Six spin-½ electrons on Haldane's sphere at 2l = 8 with V₀ and V₁ repulsion, total spin 0

N = 6 spin-½ electrons share the 9 orbitals of one Landau level on a sphere, a finite shell with l = 4. That is the value 2l = 2 N − 4 of the Haldane–Rezayi ν = 1/2 state. With n_m the number of pairs of angular momentum 2l − m (spin triplets for odd m, singlets otherwise), and Haldane's pseudopotentials V_m as coefficients,
H = n₀ + 0.5 n₁.
Bound the lowest energy E with total spin S = 0.

After allowing for any numerical error, bounds are rounded outwards (lower ones down, upper ones up), and the certificate's constant down. Gaps come from the printed numbers, and the shares of the excess are rounded to sum to 100%.

The 9 numbers n_m ≥ 0 sum to 15, of which S(S + 1)/2 + 3N(N − 2)/8 = 9 are triplets. Spread evenly over the pair states they give 4.142, the mean energy of all 2,520 states with S = S_z = 0. The best S = 0 vector in 500 occupation states (40 ms) gives E ≤ 1.399. Gaps to the upper bound are given as shares of the 2.743 gained below that mean.

Minimizing ⟨H⟩ over mean n_m, under conditions that every state obeys, bounds E from below. The rank-k density multipole has the square G_k = 6 + 2 Σ R_k(m) n_m ≥ 0, where the 6j symbol in R_k(m) = 9(−1)^m{4 4 8−m; 4 4 k} makes it a polynomial in x = (8 − m)(9 − m)/40 − 1: R₁ = x, R₂ = (120 x² + 3 x − 40)/77. The spin density gives G′_k = 18 + 2 (Σ_triplet − 3 Σ_singlet) R_k n_m ≥ 0.
The G_k with k ≤ 1 leave the bound at the trivial 0.
With G₁ and G₂ alone, the minimum 0.747 has n₁ ≈ 1.50, n₂ = 6, n₃ = 60/13 and n₇ = 26/9, where R₂ ≈ −0.255, −0.514, −0.432, 0.850 and G₁ = G₂ = 0.
Each row gives the bound, and the multipole that its minimum violates most (relative to its constant term), both from unrounded n_m.
conditions | E ≥ | gap | worst multipole | time
G_k, k ≤ 1 | 0.000 | 51% | G₂ = −6.5 | <1 ms
G_k, k ≤ 2 | 0.747 | 24% | G′₅ = −1.9 | <1 ms
all G_k, G′_k | 0.781 | 23% | all ≥ 0 | 3 ms

A rounded certificate for the full linear program subtracts
0.3322 G₁ + 0.1808 G₂ + 0.0176 G′₅ + 0.1356 (triplets − 9)
from H, leaving the constant −2.17440 and pair energies ≥ 0.19700. So E ≥ 15·0.19700 − 2.17440 ≥ 0.780. The best trial state's excess of 0.619 over that sits, by unrounded values, in G₂ (39%), n₄ (25%), G′₅ (16%) and n₅ (15%), with the other 5% in smaller terms. The unrounded certificate, which isn't printed, proves the stronger 0.781.

For cubic O, O†O + OO† has no three-body part, so it constrains the n_m too. Its positivity for O = a†a†a† (T1: 18 blocks up to 3×3, 40 ms) leaves the bound as it is. Adding O = a†a†a (T2: 24 blocks up to 9×9, 80 ms) gives 1.271 (gap 4.7%). In all, 1.271 ≤ E ≤ 1.399, with the lower bound from the run with T2, whose own certificate isn't printed.

The mean n_m at each optimum, and the structure factor from all the unrounded n_m (uncertified):
m | x | spread evenly | linear program | + T1, T2 | best trial
0 | 0.80 | 2.27 | 0 | 0.13 | 0.18
1 | 0.40 | 3.75 | 1.56 | 2.28 | 2.43
2 | 0.05 | 1.73 | 5.78 | 4.91 | 4.78
3 | −0.25 | 2.75 | 4.82 | 3.05 | 2.68
4 | −0.50 | 1.20 | 0 | 0.92 | 0.95
5 | −0.70 | 1.75 | 0 | 1.93 | 2.23
6 | −0.85 | 0.67 | 0 | 0.01 | 0.08
7 | −0.95 | 0.75 | 2.62 | 1.74 | 1.66
8 | −1.00 | 0.13 | 0.22 | 0.02 | 0.01
G_k/6 for k = 1, …, 8, linear program: 0, 0, 0.26, 2.47, 0.95, 0.73, 1.08, 0.34.
+ T1, T2: 0.00, 0.15, 0.59, 1.51, 1.22, 1.06, 0.91, 0.39.
Best trial: 0.00, 0.22, 0.58, 1.37, 1.28, 1.11, 0.89, 0.40.

The same conditions, spin by spin:
S | E ≥ | E ≤
0 | 1.271 | 1.399
1 | 1.364 | 1.710
2 | 1.581 | 2.020
3 | 2.133 | 2.501
The ground state must have S = 0 or 1. A Zeeman term −B S_z forces S = 3 when B > 0.920, and can't when 0 ≤ B < 0.244.